Band gap of a local-pseudopotential model of virtual-crystal Al0.8In0.2Sb in the zincblende structure

The lattice is face-centred cubic (F4̄3m), with a = 6.20 Å. In conventional axes, a primitive cell has Al0.8In0.2 at (0, 0, 0), and Sb at (1/4, 1/4, 1/4). Reciprocal vectors G = (h, j, l) have integer entries that are all even or all odd, and a position τ has phase G·τ = 2π(hτ₁ + jτ₂ + lτ₃).

In eV, an electron has H = 3.91 |k + G|² + V, where |G|² = h² + j² + l², with no spin–orbit coupling and no cutoff on G. V(G) is the mean of w exp(−iG·τ) over the two atoms' positions τ. The model's form factors w vanish except at these G and their images under symmetry:

G | G² | w of Al0.8In0.2 | w of Sb
(1, 1, 1) | 3 | −2.01 | −3.65
(2, 0, 0) | 4 | −1.46 | −2.6
(2, 2, 0) | 8 | 0.57 | −0.13
(3, 1, 1) | 11 | 1.01 | 0.52

The lowest four bands Eₙ(k) are filled. Bound the gap Δ = min E₅(k) − max E₄(k) over the whole zone.

Bounds on V, |k| and the bands are rounded outwards (lower ones down, upper ones up), and scaled squared distances up. Unless stated otherwise, percentages and bounds on Δ come from the printed numbers.

Each species' structure factor gives the Fourier coefficients:

G | count | Σ exp(−iG·τ), Al0.8In0.2 | Σ exp(−iG·τ), Sb | V(G)
(1, 1, 1) | 8 | 1 | i | −1.005 − 1.825i
(2, 0, 0) | 6 | 1 | −1 | 0.57
(2, 2, 0) | 12 | 1 | 1 | 0.22
(3, 1, 1) | 24 | 1 | −i | 0.505 − 0.26i

With their counts, the sizes add up to about 36.4, and subdividing the cell proves V ≥ −15.5. Symmetry and time reversal leave 1/48 of the zone, a polyhedron with corners Γ = (0, 0, 0), L = (1/2, 1/2, 1/2), X = (1, 0, 0), U = (1, 1/4, 1/4), K = (3/4, 3/4, 0) and W = (1, 1/2, 0). There |k| ≤ 1.119, so beyond a cutoff H ≥ d(G) = 3.91(|G| − 1.119)² − 15.5. Once every d exceeds 12, the Ritz matrix minus Σ V|G⟩⟨G|V/(d − 12) over omitted waves (Schur) is a lower matrix, whose levels below 12 eV are lower bounds. Where a coarse search puts the edges, the two matrices give:

waves | next G² | least d | E₄ at Γ | E₅ at Γ
27 | 11 | 3 | ≤ 7.10, no lower bound | ≤ 8.68, no lower bound
59 | 16 | 17 | [6.48, 6.79] | [8.10, 8.41]
137 | 27 | 49 | [6.708, 6.724] | [8.333, 8.346]
283 | 43 | 100 | [6.717837, 6.717924] | [8.340758, 8.340829]

With 283 waves, the main points of the zone have these levels.

k | levels for V = 0 | lower bands, roughly | E₄ | E₅
Γ | 0, 11.73 (×8) | −3.2, 6.7, 6.7 | [6.71, 6.72] | [8.34, 8.35]
L | 2.93 (×2), 10.75 (×6) | −2.1, 2.0, 6.0 | [6.00, 6.01] | [8.61, 8.62]
X | 3.91 (×2), 7.82 (×4) | −1.6, 1.8, 5.0 | [4.96, 4.97] | [8.70, 8.71]
W | 4.89 (×4), 12.71 (×4) | −1.6, 2.0, 4.3 | [4.54, 4.55] | [11.22, 11.24]
U | 4.40 (×3), 8.31 (×2) | −1.6, 2.0, 4.1 | [5.25, 5.26] | [9.22, 9.23]

In between, H(k) − 3.91|k|² is affine in k. So on a tetrahedron, the top Ritz value in the centre's four valence states is convex, and its corner values bound E₄ from above. For E₅, add to the lower matrix a large multiple of the projector on the centre's four lowest states. That has rank four, so the least eigenvalue μ is still at most E₅. For any point c, μ − 3.91|k − c|² is concave in k, so its least value at the corners bounds the whole cell. With rounded entries, twelve tetrahedra give E₅ ≥ 7.76:

corners (worst 6 cells) | μ there | c | 3.91 × squared distance to c | least difference
(1/2, 1/4, 0), L, U, W | 9.94, 7.80, 8.82, 10.80 | (0.58, 0.46, 0.46) | 1.03, 0.04, 1.04, 1.53 | 7.76
(1/2, 1/4, 0), L, K, W | 9.93, 7.81, 8.88, 10.79 | (0.53, 0.53, 0.43) | 1.04, 0.03, 1.11, 1.60 | 7.77
Γ, (1/2, 0, 0), (1/2, 1/8, 1/8), (1/2, 1/4, 0) | 7.80, 9.16, 9.51, 9.86 | Γ | 0, 0.98, 1.10, 1.23 | 7.80
Γ, (1/4, 1/4, 1/4), (1/2, 1/8, 1/8), (1/2, 1/4, 0) | 7.83, 8.64, 9.54, 9.91 | Γ | 0, 0.74, 1.10, 1.23 | 7.83
Γ, (1/4, 1/4, 1/4), (3/8, 3/8, 0), (1/2, 1/4, 0) | 7.83, 8.69, 9.98, 10.06 | Γ | 0, 0.74, 1.10, 1.23 | 7.83
(1/2, 1/8, 1/8), L, U, (1/2, 1/4, 0) | 9.52, 7.92, 8.91, 9.84 | (0.58, 0.46, 0.46) | 0.91, 0.04, 1.04, 1.03 | 7.87

Conversely, E₄ ≥ 6.717837 at Γ and E₅ ≤ 8.340829 there too, so Δ ≤ 1.622992. The slack is the distance to that, as a share of its size. Now bisect the worst cell repeatedly, each half keeping its parent's bound if that is better. Here the corner values and distances aren't rounded.

tetrahedra | max E₄ ≤ | min E₅ ≥ | Δ ≥ | slack | time
3 + 3 | 9.83 | 6.97 | −2.86 | 276% | 0.5 s
12 + 12 | 7.83 | 7.77 | −0.06 | 104% | 2.9 s
50 + 50 | 6.86 | 8.18 | 1.32 | 19% | 15 s
200 + 200 | 6.7206 | 8.3407 | 1.6201 | 0.18% | 62 s
600 + 200 | 6.71793 | 8.34075 | 1.62282 | 0.011% | 82 s

So 1.62282 ≤ Δ ≤ 1.622992 eV in this model. Before rounding, the cutoff's uncertainty in the two levels behind the upper bound makes up nearly all of this interval. Discarding the cells whose bounds rule them out puts the maximum within 0.12 of Γ and the minimum within 0.0022 of Γ, up to symmetry. The direct gap at Γ is at most 8.340829 − 6.717837 = 1.622992, and so within 0.000172 of Δ.

Measured from E₄ at Γ, band 5 at three of these points depends on the form factors as follows.

w set to 0 at | Γ | L | X
no shell | [1.62, 1.64] | [1.89, 1.91] | [1.98, 2.00]
G² = 3 | [0.00, 0.01] | [−0.36, −0.35] | [−3.35, −3.34]
G² = 4 | [1.62, 1.63] | [1.36, 1.37] | [1.31, 1.32]
G² = 8 | [0.92, 0.93] | [1.58, 1.59] | [1.95, 1.96]
G² = 11 | [0.00, 0.01] | [0.19, 0.20] | [0.88, 0.89]